A two-electron InN quantum dot in a magnetic field

Two electrons move in a continuous plane with ħω₀ = 5 meV of parabolic confinement and a perpendicular field of 4 T. InN is modelled by one band with m* = 0.07, dielectric constant 15 and |g*| = 1.7, taking 1 hartree = 27211.4 meV and μ_B = 0.057884 meV/T as exact. Is the ground state a singlet or a triplet?

Bounds on ε, on energies and on the fields at which levels change order are rounded outwards (lower ones down, upper ones up). Percentages come from the printed bounds.

In meV, ½ħω_c = 0.057884 × 4/0.07 = 3.3077, ħω = √(5² + 3.3077²) = 5.9951, and the effective hartree is 27211.4 × 0.07/15² = 8.4658. So the relative motion is p² + r²/4 + λ/r with λ = √(8.4658/5.9951) = 1.1883. If λ/r raises its lowest level of angular momentum m by ε, the energy is 5.9951(2 + m + ε) − 3.3077m, less 1.7 × 0.057884 × 4 = 0.3936 for the triplets of odd m. Only m ≥ 0 can win.

In the free state, Bazley gives ε ≥ min(λ/⟨r⟩, 2), and first order ε ≤ λ⟨r⟩/(2m + 1). The tangent 1/r ≥ 3/2a − r²/2a³ leaves an oscillator.
m | ⟨r⟩ | Bazley | a | tangent | first order
0 | √(π/2) | 0.948 | 1.7 | 1.0485 + 1(√0.5163 − 1), so 0.767 | 1.490
1 | (3/2)√(π/2) | 0.632 | 2.1 | 0.8488 + 2(√0.7434 − 1), so 0.573 | 0.745
2 | (15/8)√(π/2) | 0.505 | 2.5 | 0.7130 + 3(√0.8479 − 1), so 0.475 | 0.559

Now let f be that state times n powers of r. Rayleigh–Ritz gives upper bounds, and the inner projection λ/r ≥ λ|g⟩⟨g|r|g⟩⁻¹⟨g|, on the functions g = (free Hamiltonian − energy)f, gives lower ones.
m | at λ = 0 | simple bounds | n = 8
0 | 11.990 | [17.673, 20.923] | [18.88347, 18.88348]
1 | 14.284 | [18.072, 18.751] | [18.49674, 18.49675]
2 | 17.365 | [20.392, 20.717] | [20.62324, 20.62325]
The tangent at a = 2.9 puts m = 3 above 22.145 even with the Zeeman term, and rises by about 2.4 for each further m. So the ground state is the m = 1 triplet, with the m = 0 singlet 0.38672 to 0.38674 meV higher. Of the listed m, the simple bounds would leave m = 0 and 1 open.

The first five m have these energies at other fields, where a higher m may lie lower.
B (T) | ħω | λ | m = 0 | m = 1 | m = 2 | m = 3 | m = 4
0 | √(25 + 0²) = 5.000 | 1.301 | [16.179, 16.180] | [18.827, 18.828] | [22.968, 22.969] | [27.502, 27.503] | [32.202, 32.203]
1 | √(25 + 0.8269²) = 5.068 | 1.292 | [16.365, 16.366] | [18.133, 18.134] | [21.606, 21.607] | [25.280, 25.281] | [29.317, 29.318]
2 | √(25 + 1.654²) = 5.266 | 1.268 | [16.909, 16.910] | [17.882, 17.883] | [20.806, 20.807] | [23.743, 23.744] | [27.244, 27.245]
6 | √(25 + 4.961²) = 7.044 | 1.096 | [21.678, 21.679] | [20.165, 20.166] | [21.791, 21.792] | [22.723, 22.724] | [25.036, 25.037]
8 | √(25 + 6.615²) = 8.292 | 1.010 | [24.947, 24.948] | [22.469, 22.470] | [23.785, 23.786] | [24.064, 24.065] | [26.136, 26.137]
12 | √(25 + 9.923²) = 11.11 | 0.8729 | [32.154, 32.155] | [28.050, 28.051] | [29.067, 29.068] | [28.360, 28.361] | [30.273, 30.274]

These selected pairs of levels provably change order:
m | n | between (T) | width/upper end | time
0 and 1 | 2 | 3.380 and 3.402 | 0.65% | 0.29 s
0 and 1 | 3 | 3.38913 and 3.38974 | 0.018% | 0.30 s
0 and 1 | 4 | 3.38934 and 3.38938 | 0.0012% | 0.28 s
0 and 1 | 6 | 3.38935 and 3.38936 | 0.00030% | 0.27 s
1 and 3 | 8 | 13.31239 and 13.31240 | 7.5×10⁻⁵% | 0.33 s